Spectral gap of a quantum graph with twelve vertices and 20 wires

The wires are AJ, FI, IJ of length 1; AB, BL, CK, EH, EL, HJ, IK of length 2; AC, BD, CH, DE, DF, DG, EG, FJ, GJ, KL of length 4. The Hamiltonian is −d²/dx², with ψ continuous and outgoing slopes that add up to zero at each vertex, so λ₁ = 0. Bound the gap λ₂. How far does it fall when a wire is cut at its midpoint?

Bounds are rounded outwards (lower ones down, upper ones up). Percentages and ratios come from the printed bounds.

No single cut disconnects the graph, so rearrangement compares it with a ring of the same length 57: λ₂ ≥ 4π²/3249 ≥ 0.0121.

From above, take ψ linear on each wire, with A = 4, B = 0, C = 10, D = −8, E = −3, F = 2, G = −9, H = 3, I = 4, J = 3, K = 8, L = 1.

wire | ℓ | ∫ψ′² | ∫ψ | ∫ψ²
AB | 2 | 8 | 4 | 32/3
AC | 4 | 9 | 28 | 208
AJ | 1 | 1 | 7/2 | 37/3
BD | 4 | 16 | −16 | 256/3
BL | 2 | 1/2 | 1 | 2/3
CH | 4 | 49/4 | 26 | 556/3
CK | 2 | 2 | 18 | 488/3
DE | 4 | 25/4 | −22 | 388/3
DF | 4 | 25 | −12 | 208/3
DG | 4 | 1/4 | −34 | 868/3
EG | 4 | 9 | −24 | 156
EH | 2 | 18 | 0 | 6
EL | 2 | 8 | −2 | 14/3
FI | 1 | 4 | 3 | 28/3
FJ | 4 | 1/4 | 10 | 76/3
GJ | 4 | 36 | −12 | 84
HJ | 2 | 0 | 6 | 18
IJ | 1 | 1 | 7/2 | 37/3
IK | 2 | 8 | 12 | 224/3
KL | 4 | 49/4 | 18 | 292/3
all | 57 | 707/4 | 11 | 4922/3

With its mean removed, λ₂ ≤ (707/4)/(4922/3 − 11²/57) = 40299/373588 ≤ 0.1079.

On all such functions, ∫ψ′² − 0.105∫ψ² has the diagonal (1.505, 0.97, 0.65, 0.44, 1.08, 1.185, 0.33, 0.97, 2.36, 2.58, 0.97, 0.97) and the off-diagonals −1.0175 for ℓ = 1, −0.535 for ℓ = 2 and −0.32 for ℓ = 4. Of its pivots 1.51, 0.780, 0.565, 0.305, 0.744, 0.697, −1.16, 0.772, 1.55, 1.63, 0.074, 0.651, one is negative, so these functions' gap exceeds 0.105. The rest of a general ψ vanishes at the vertices, adds its energy without a cross term, and costs at least π²/16. By Cauchy–Schwarz, 1/λ₂ ≤ 1/0.105 + 16/π², so λ₂ ≥ 0.08972. Dividing the wires into equal elements, the same two arguments give:

length | nodes | lower | upper | width/upper | time
1 | 49 | 0.09625 | 0.09720 | 0.98% | 3 ms
1/2 | 106 | 0.09638 | 0.09662 | 0.25% | 6 ms
1/4 | 220 | 0.096412 | 0.096471 | 0.061% | 40 ms
1/8 | 448 | 0.096419 | 0.096435 | 0.017% | 0.2 s

On a wire of length ℓ, a solution of energy k² is fixed by its end values, which allows an exact count. The number of levels below k² is Σ⌊kℓ/π⌋ plus the number of negative Gaussian pivots of the vertex matrix with diagonal Σ cot kℓ and off-diagonals −1/sin kℓ.

Here every kℓ is below π, so only the pivots count.

k | pivots, A to L | count
0.31051 | 4.86, 2.53, 1.79, 0.909, 2.25, 1.90, −5.74, 2.39, 4.99, 4.79, 0.025, 0.057 | 1
0.31052 | 4.85, 2.53, 1.79, 0.909, 2.25, 1.90, −5.75, 2.39, 4.99, 4.79, 0.025, −0.0011 | 2

The count alone gives 0.0964164 ≤ λ₂ ≤ 0.0964227, and its lower bound is 8.0 times the first one. The elements' best lower bound is sharper, so in all 0.096419 ≤ λ₂ ≤ 0.0964227.

A cut only removes a constraint, so it cannot raise λ₂. The same count is repeated for each wire.

cut | trial ψ at its vertices | new λ₂ ≥ | new λ₂ ≤ | change of midpoint
GJ | −9, 3 | 0.061761 | 0.061763 | −36%
DF | −8, 2 | 0.066054 | 0.066056 | −31%
BD | 0, −8 | 0.073006 | 0.073007 | −24%
CH | 10, 3 | 0.078052 | 0.078054 | −19%
KL | 8, 1 | 0.075842 | 0.075843 | −21%
AC | 4, 10 | 0.081538 | 0.081539 | −15%
EG | −3, −9 | 0.077761 | 0.077762 | −19%
EH | −3, 3 | 0.066281 | 0.066282 | −31%
DE | −8, −3 | 0.082930 | 0.082931 | −14%
AB | 4, 0 | 0.074231 | 0.074232 | −23%
EL | −3, 1 | 0.074461 | 0.074462 | −23%
IK | 4, 8 | 0.074300 | 0.074301 | −23%
CK | 10, 8 | 0.083211 | 0.083212 | −14%
FI | 2, 4 | 0.081246 | 0.081248 | −16%
AJ | 4, 3 | 0.082076 | 0.082077 | −15%
BL | 0, 1 | 0.093414 | 0.093415 | −3.1%
DG | −8, −9 | 0.084742 | 0.084744 | −12%
FJ | 2, 3 | 0.096033 | 0.096034 | −0.40%
IJ | 4, 3 | 0.094103 | 0.094104 | −2.4%
HJ | 3, 3 | 0.095601 | 0.095603 | −0.85%

Among these, the largest fall is 36%, for GJ.